Overlapping pair projectors on a star with five arms

Each site has d states, and Pᵢⱼ projects two sites on the pair state (i,j) = Σₖ|kk⟩/√d. Enclose the lowest eigenvalue E₀ of
  (a) H = −2P₁₂ − P₁₃ − P₁₄ − 2P₁₅ − 4P₁₆, with d = 3
  (b) H = −2P₁₂ − P₁₃ − P₁₄ − P₁₅ − 2P₁₆, with d = 3
  (c) H = −4P₁₂ − 4P₁₃ − 4P₁₄ − P₁₅ − 4P₁₆, with d = 3

Bounds, including intermediate ones, are rounded outwards (lower ones down, upper ones up). Percentages come from the rounded numbers as printed.

(a) Giving each term its own lowest eigenvalue, E₀ ≥ −10. Two projectors that share a site obey PP′P = P/d², so their ranges overlap by 1/d. Divide each bond's coupling into weights w for its two ends. Around one site, Σ wP is then at most the top eigenvalue of the Gram matrix with diagonal w and other entries √(ww′)/d. That matrix is diagonal plus rank one, so a number λ, no less than any w, is at least that eigenvalue if Σ w/(dλ − (d − 1)w) ≤ 1. Split −H into the left sides of
  2P₁₂ + P₁₃ + P₁₄ + 2P₁₅ + 4P₁₆ ≤ 5.26, as 2/11.78 + 1/13.78 + 1/13.78 + 2/11.78 + 4/7.78 ≤ 0.9989
So E₀ ≥ −5.26.

For an upper bound, take 3a + b + c with a = (1,6)(2,3)(4,5), b = (1,2)(3,6)(4,5), c = (1,5)(2,3)(4,6). Two such products, drawn together, form loops, and overlap by d^(loops − pairs). Pᵢⱼ multiplies that by 1 if i and j are an odd number of steps apart on a loop, by 1/d if an even number, and by 1/d² if on different loops. So
  ⟨a|H|a⟩ = −(4 + 6/9) = −14/3
  ⟨a|b⟩ = 1/3, ⟨a|H|b⟩ = −(1/3)(6 + 1/3 + 3/9) = −20/9
  ⟨a|c⟩ = 1/3, ⟨a|H|c⟩ = −(1/3)(6 + 1/3 + 3/9) = −20/9
  ⟨b|H|b⟩ = −(2 + 8/9) = −26/9
  ⟨b|c⟩ = 1/9, ⟨b|H|c⟩ = −(1/9)(8 + 2/3) = −26/27
  ⟨c|H|c⟩ = −(2 + 8/9) = −26/9
and ⟨H⟩ = [9·(−14/3) + 6·(−20/9) + 6·(−20/9) − 26/9 + 2·(−26/27) − 26/9]/[9 + 6·(1/3) + 6·(1/3) + 1 + 2·(1/9) + 1] = −2062/411 ≤ −5.0170.

Hence −5.26 ≤ E₀ ≤ −5.0170, a gap of 6.2% of the trial energy's depth below the spectrum's mean (at −10/9). Numerically (uncertified) E₀ ≈ −5.2563, so the upper bound has 98% of the slack.

(b) Term by term, E₀ ≥ −7. Split −H into the left sides of
  2P₁₂ + P₁₃ + P₁₄ + P₁₅ + 2P₁₆ ≤ 3.43, as 2/6.29 + 1/8.29 + 1/8.29 + 1/8.29 + 2/6.29 ≤ 0.9979
So E₀ ≥ −3.43.

For an upper bound, take 2a + 2b + c with a = (1,2)(3,4)(5,6), b = (1,6)(2,5)(3,4), c = (1,3)(2,4)(5,6). So
  ⟨a|H|a⟩ = −(2 + 5/9) = −23/9
  ⟨a|b⟩ = 1/3, ⟨a|H|b⟩ = −(1/3)(4 + 1/3 + 2/9) = −41/27
  ⟨a|c⟩ = 1/3, ⟨a|H|c⟩ = −(1/3)(3 + 1/3 + 3/9) = −11/9
  ⟨b|H|b⟩ = −(2 + 5/9) = −23/9
  ⟨b|c⟩ = 1/9, ⟨b|H|c⟩ = −(1/9)(5 + 2/3) = −17/27
  ⟨c|H|c⟩ = −(1 + 6/9) = −5/3
and ⟨H⟩ = [4·(−23/9) + 8·(−41/27) + 4·(−11/9) + 4·(−23/9) + 4·(−17/27) − 5/3]/[4 + 8·(1/3) + 4·(1/3) + 4 + 4·(1/9) + 1] = −375/121 ≤ −3.0991.

Hence −3.43 ≤ E₀ ≤ −3.0991, a gap of 14% of the trial energy's depth below the spectrum's mean (at −7/9). Numerically E₀ ≈ −3.4250, so the upper bound has 98% of the slack.

(c) Term by term, E₀ ≥ −17. Split −H into the left sides of
  4P₁₂ + 4P₁₃ + 4P₁₄ + P₁₅ + 4P₁₆ ≤ 8.25, as 4/16.75 + 4/16.75 + 4/16.75 + 1/22.75 + 4/16.75 ≤ 0.9992
So E₀ ≥ −33/4 = −8.25.

For an upper bound, take a + b + c with a = (1,2)(3,4)(5,6), b = (1,3)(2,4)(5,6), c = (1,4)(2,3)(5,6). So
  ⟨a|H|a⟩ = −(4 + 13/9) = −49/9
  ⟨a|b⟩ = 1/3, ⟨a|H|b⟩ = −(1/3)(8 + 4/3 + 5/9) = −89/27
  ⟨a|c⟩ = 1/3, ⟨a|H|c⟩ = −(1/3)(8 + 4/3 + 5/9) = −89/27
  ⟨b|H|b⟩ = −(4 + 13/9) = −49/9
  ⟨b|c⟩ = 1/3, ⟨b|H|c⟩ = −(1/3)(8 + 4/3 + 5/9) = −89/27
  ⟨c|H|c⟩ = −(4 + 13/9) = −49/9
and ⟨H⟩ = [−49/9 + 2·(−89/27) + 2·(−89/27) − 49/9 + 2·(−89/27) − 49/9]/[1 + 2·(1/3) + 2·(1/3) + 1 + 2·(1/3) + 1] = −65/9 ≤ −7.2222.

Hence −8.25 ≤ E₀ ≤ −7.2222, a gap of 19% of the trial energy's depth below the spectrum's mean (at −17/9). Numerically E₀ ≈ −8.2454, so the upper bound has over 99% of the slack.